Weighted Anderson clusters for the spin-½ Heisenberg chain of edge-sharing pentagons

Each cell n ∈ ℤ has spins aₙ, bₙ and cₙ of length ½ (ħ = 1), and

H = Σₙ [aₙ·bₙ₊₁ + 0.5 (bₙ·cₙ + cₙ·aₙ₊₁) + aₙ·bₙ].

Bound the ground-state energy per cell, e, by sharing each coupling among its copies in a finite cluster, equally and then optimally.

Gaps come from the printed, rounded bounds.

If the translates of K add up to H, then e is at least K's lowest level. All bounds are verified and rounded outwards. On the consecutive sites a₁, b₁, c₁, a₂, b₂ (written a₁…b₂), equal shares give

K = a₁·b₂ + (1/2) (b₁·c₁ + c₁·a₂ + a₁·b₁ + a₂·b₂).

The sectors of K begin at −(2 + √10)/4 ≈ −1.291 for total spin ½ (5 multiplets), −0.576 for 3/2 (4) and 0.75 for 5/2 (1). So e ≥ −1.291.

On a₁…c₂, equal shares give

K = a₁·b₂ + (1/4) (b₁·c₁ + b₂·c₂) + (1/2) (c₁·a₂ + a₁·b₁ + a₂·b₂).

The sectors of K begin at −1.2931 for total spin 0 (5 multiplets), −1.212 for 1 (9), −0.641 for 2 (5) and 0.75 for 3 (1). So e ≥ −1.294.

The lowest multiplet has ⟨b₁·c₁⟩ = −0.003 and ⟨b₂·c₂⟩ = −0.38; ⟨a₁·b₁⟩ = −0.39 and ⟨a₂·b₂⟩ = −0.12. To first order, moving part of a positive coupling to a copy with a higher mean raises the level. Optimizing and rounding gives

K = a₁·b₂ + (1/3) b₁·c₁ + (1/6) b₂·c₂ + 0.5 c₁·a₂ + (1/3) a₁·b₁ + (2/3) a₂·b₂.

The sectors of K begin at −1.25 for total spin 0, −1.243 for 1, −0.661 for 2 and 0.75 for 3. So e ≥ −1.25.

Matrix-product states of bond dimension χ give e ≤ −0.859 (χ = 2), −0.989 (χ = 4), −1.006 (χ = 8), −1.018 (χ = 16) and −1.021 (χ = 32 to 48). For 13 of the 25 clusters tried, picked by their results, the table has the lower bound with equal shares, that level's total spin, and the bound with optimized shares. A gap is the distance to −1.021 as a fraction of |e| ≈ 1.021.

cluster | spins | states | equal shares | total spin | gap | optimized | gap | time
a₁…b₂ | 5 | 32 | −1.291 | ½ | 26% | −1.291 | 26% | 0.01 s
a₁…c₂ | 6 | 64 | −1.294 | 0 | 27% | −1.25 | 22% | 0.01 s
c₁…c₃ | 7 | 128 | −1.149 | ½ | 13% | −1.147 | 12% | 0.01 s
a₁…b₃ | 8 | 256 | −1.237 | 0 | 21% | −1.140 | 12% | 0.05 s
a₁…c₃ | 9 | 512 | −1.187 | ½ | 16% | −1.106 | 8.3% | 0.08 s
c₁…c₄ | 10 | 1024 | −1.142 | 0 | 12% | −1.086 | 6.4% | 0.1 s
a₁…b₄ | 11 | 2048 | −1.152 | ½ | 13% | −1.071 | 4.9% | 0.1 s
a₁…c₄ | 12 | 4096 | −1.153 | 0 | 13% | −1.067 | 4.5% | 0.4 s
b₁…a₅ | 12 | 4096 | −1.240 | 0 | 21% | −1.085 | 6.3% | 0.5 s
c₁…b₅ | 12 | 4096 | −1.153 | 0 | 13% | −1.067 | 4.5% | 0.5 s
c₁…c₅ | 13 | 8192 | −1.123 | ½ | 10% | −1.059 | 3.7% | 0.7 s
a₁…b₅ | 14 | 16384 | −1.122 | 0 | 9.9% | −1.059 | 3.7% | 3 s
c₁…a₆ | 14 | 16384 | −1.159 | 0 | 14% | −1.059 | 3.7% | 2 s

So −1.059 ≤ e ≤ −1.021. The lower bound comes from the row c₁…c₅, by a separate certificate that is not printed. Optimized, a₁…c₃ already beats the −1.122 of 14 spins with equal shares. The cluster b₁…a₅, which cuts a₀·b₁, a₁·b₂, a₁·b₁ on the left and a₄·b₅, a₅·b₆, a₅·b₅ on the right, leaves an optimized gap of 0.064, which is 1.4 times the 0.046 of a₁…c₄, which cuts a₀·b₁, c₀·a₁ on the left and a₄·b₅, c₄·a₅ on the right. On a₁…b₄ optimizing gains 0.081. With the rest kept equal, reweighting aₙ·bₙ₊₁ and aₙ·bₙ alone recovers 16% of the unrounded gain; bₙ·cₙ and cₙ·aₙ₊₁ alone, 41% (separate gains need not add up).

On c₁…c₅, the rounded shares below, listed from left to right, prove e ≥ −1.062. This cluster's −1.059 in the table above uses the shares before rounding. At the optimum, some state of the lowest level gives all copies of a term one mean. The means are uncertified.

term | copies' means at equal shares | new shares | common mean at the optimum | trial state
aₙ·bₙ₊₁ | −0.53, −0.68, −0.53 | 0.28, 0.44, 0.28 | −0.486 | −0.492
bₙ·cₙ | −0.60, −0.33, −0.09, −0.30 | 0.05, 0.2, 0.18, 0.07 | −0.310 | −0.300
cₙ·aₙ₊₁ | −0.30, −0.09, −0.33, −0.60 | 0.07, 0.18, 0.2, 0.05 | −0.310 | −0.300
aₙ·bₙ | −0.30, −0.13, −0.13, −0.30 | 0.11, 0.39, 0.39, 0.11 | −0.262 | −0.230

Periodic rings have the uncertified energies per cell −0.9916 for 3 cells (above [−1.059, −1.021]), −1.0410 for 4 (inside) and −1.0269 for 5 (inside).

With coupling J on aₙ·bₙ₊₁ and aₙ·bₙ, the cluster a₁…c₂ has these rounded best shares. The upper bounds use χ ≤ 16.

J | equal-share bound | shares of bₙ·cₙ | aₙ·bₙ | e ≥ | e ≤
0.25 | −0.716 | 0.34, 0.16 | 0.08, 0.17 | −0.658 | −0.578
0.5 | −0.892 | 0.3, 0.2 | 0.15, 0.35 | −0.843 | −0.698
1.5 | −1.720 | 0.4, 0.1 | 0.6, 0.9 | −1.668 | −1.404
2 | −2.164 | 0.45, 0.05 | 0.9, 1.1 | −2.084 | −1.819